First hole band in a continuum model of twisted bilayer MoTe₂ at 4.5°, with a 5 meV bias

Take a moiré period of 4.5 nm and a mass of 0.6 mₑ, rounded so that a wave p = (h, j), in reciprocal vectors 60° apart, costs 165|p|² = 165(h² + hj + j²) meV. Summing over g = (1, 0), (−1, 1), (0, −1), and with illustrative couplings, one valley's holes see −16 Σ cos(g·r + 50°) + 2.5 in layer 1 and −16 Σ cos(g·r − 50°) − 2.5 in layer 2. Tunnelling out of layer 2 multiplies by −6 Σ exp(iq·r), over q = (−1/3, −1/3), (2/3, −1/3), (−1/3, 2/3). Bloch vector k has p = k + G + K in layer 1 and k + G − K in layer 2, with K = (1/3, 1/3). G is any reciprocal vector. With bands E₁(k) ≤ E₂(k) ≤ …, bound the first one's width W and the gap Δ = min E₂ − max E₁, and test whether the band is topological.

Bounds not marked as approximate are rounded outwards (lower ones down, upper ones up), scaled squared distances up and margins down. Percentages and bounds on W and Δ come from the printed numbers.

The potential is at least −33.4 and the tunnelling at most 18 in norm, so H ≥ 165|p|² − 51.4. Using that on the waves beyond a cutoff, in the Schur complement, gives a lower matrix to set against Ritz's. At Γ and ±K, combine each wave with its turns by 120°, which takes (1, 0) to (−1, 1), and by 240°, weighted by 1, ωᵐ and ω²ᵐ, with ω = exp(2πi/3). H conserves this rotation index m, and the waves with |p|² ≤ 1/3 give these small matrices:

k | m | layer: diagonal entry | size of coupling | lowest level ≤ | with more waves
Γ | 0 | 1: 55 + 2.5 − 16 cos 50° ≈ 47.22; 2: 55 − 2.5 − 16 cos 50° ≈ 42.22 | 12 | 32.5 | [30.6, 30.7]
Γ | 1 | 1: 55 + 2.5 − 16 cos 170° ≈ 73.26; 2: 55 − 2.5 − 16 cos 170° ≈ 68.26 | 6 | 64.3 | [61.0, 61.1]
Γ | 2 | 1: 55 + 2.5 − 16 cos 290° ≈ 52.03; 2: 55 − 2.5 − 16 cos 290° ≈ 47.03 | 6 | 43.1 | [42.6, 42.7]
K | 0 | 1: 55 + 2.5 − 16 cos 50° ≈ 47.22; 2: −2.5 | 6√3 | −4.5 | [−7.0, −6.9]
K | 1 | 1: 55 + 2.5 − 16 cos 290° ≈ 52.03 | – | 52.1 | [50.8, 50.9]
K | 2 | 1: 55 + 2.5 − 16 cos 170° ≈ 73.26 | – | 73.3 | [70.3, 70.4]
−K | 0 | 1: 2.5; 2: 55 − 2.5 − 16 cos 50° ≈ 42.22 | 6√3 | 0 | [−2.5, −2.4]
−K | 1 | 2: 55 − 2.5 − 16 cos 290° ≈ 47.03 | – | 47.1 | [45.9, 46.0]
−K | 2 | 2: 55 − 2.5 − 16 cos 170° ≈ 68.26 | – | 68.3 | [65.4, 65.5]

In the whole zone |k| ≤ 1/√3, and one lower matrix serves for all levels below 49 if the omitted waves lie higher:

waves | omitted waves at least | upper − lower for E₁ and E₂ at the corners
24 | 165(√(13/3) − 1/√3)² − 51.4 ≈ 322 | up to about 0.15
42 | 165(√(19/3) − 1/√3)² − 51.4 ≈ 569 | up to about 0.00091

The rotations and a mirror with complex conjugation leave 1/6 of the zone, a triangle with corners Γ = (0, 0), K′ = (2/3, −1/3) and K = (1/3, 1/3) (K′ is equivalent to −K). Cut it into cells, and let μ ≤ E₁ be the lower matrix's least eigenvalue. For any point c, μ − 165|k − c|² is concave in k, so its least value at the corners bounds the whole cell. With rounded entries, four triangles give E₁ ≥ −11.0:

corners | μ there | c | 165 × squared distance to c | least difference
Γ, (1/3, −1/6), (1/6, 1/6) | 30.6, 9.0, 5.3 | (0.23, 0.04) | 10.6, 5.3, 2.0 | 3.3
(1/6, 1/6), (1/3, −1/6), K | 5.3, 9.0, −7.0 | (0.33, 0.18) | 4.8, 19.7, 4.0 | −11.0
(1/3, −1/6), (1/2, 0), K | 9.0, 2.6, −7.0 | (0.33, 0.18) | 19.7, 5.1, 4.0 | −11.0
(1/3, −1/6), K′, (1/2, 0) | 9.0, −2.5, 2.6 | (0.61, −0.23) | 10.5, 1.4, 6.6 | −4.0

From above, freeze each cell's lowest state at its centre. Its energy is convex in k, so the corners prove E₁ ≤ 36.9:

corners | frozen state's energy there
Γ, (1/6, −1/12), (1/6, 1/6) | 36.9, 26.8, 10.6
(1/6, −1/12), (1/3, −1/6), (1/6, 1/6) | 23.9, 15.4, 16.3
(1/6, 1/6), (1/3, −1/6), K | 5.9, 29.1, −4.6
(1/3, −1/6), K′, K | 13.4, 10.1, 25.7

E₂ is bounded from below like E₁, after adding to the lower matrix a large multiple of the projector on the centre's lowest state, which has rank one. Conversely, E₁ ≤ −6.9180 at K, E₁ ≥ 30.6841 at Γ and E₂ ≤ 17.7101 at about (0.512, −0.023), found by the bisection below, so Δ ≤ −12.9740 and W ≥ 37.6021. The slack is the distance to that, as a share of it. Now bisect the worst cell repeatedly, each half keeping its parent's bound if that is better. Here the corner values and distances aren't rounded.

triangles, at most | min E₁ ≥ | max E₁ ≤ | min E₂ ≥ | W ≤ | slack | time
4 | −10.8 | 36.9 | 14.3 | 47.7 | 27% | 0.1 s
16 | −6.9198 | 30.6885 | 17.0384 | 37.6083 | 0.016% | 0.4 s
64 | −6.9198 | 30.6885 | 17.7095 | 37.6083 | 0.016% | 0.9 s

So 37.6021 ≤ W ≤ 37.6083 and −12.9790 ≤ Δ ≤ −12.9740 meV. The bands overlap in energy, so these bounds don't show that band 1 is separate, or decide its Chern number.

As the bias (half of which is added to layer 1, and half taken from the last layer) varies from its 5 meV, these are the lowest state's m and the least margin by which it lies below the next:

bias | Γ | K | −K
0 | 0, by 12 | 0, by 50 | 0, by 50
5 | 0, by 11 | 0, by 54 | 0, by 45
15 | 0, by 10 | 0, by 63 | 0, by 37
40 | 0, by 8.0 | 0, by 87 | 0, by 19
80 | 0, by 6.7 | 0, by 125 | 0, by 8.4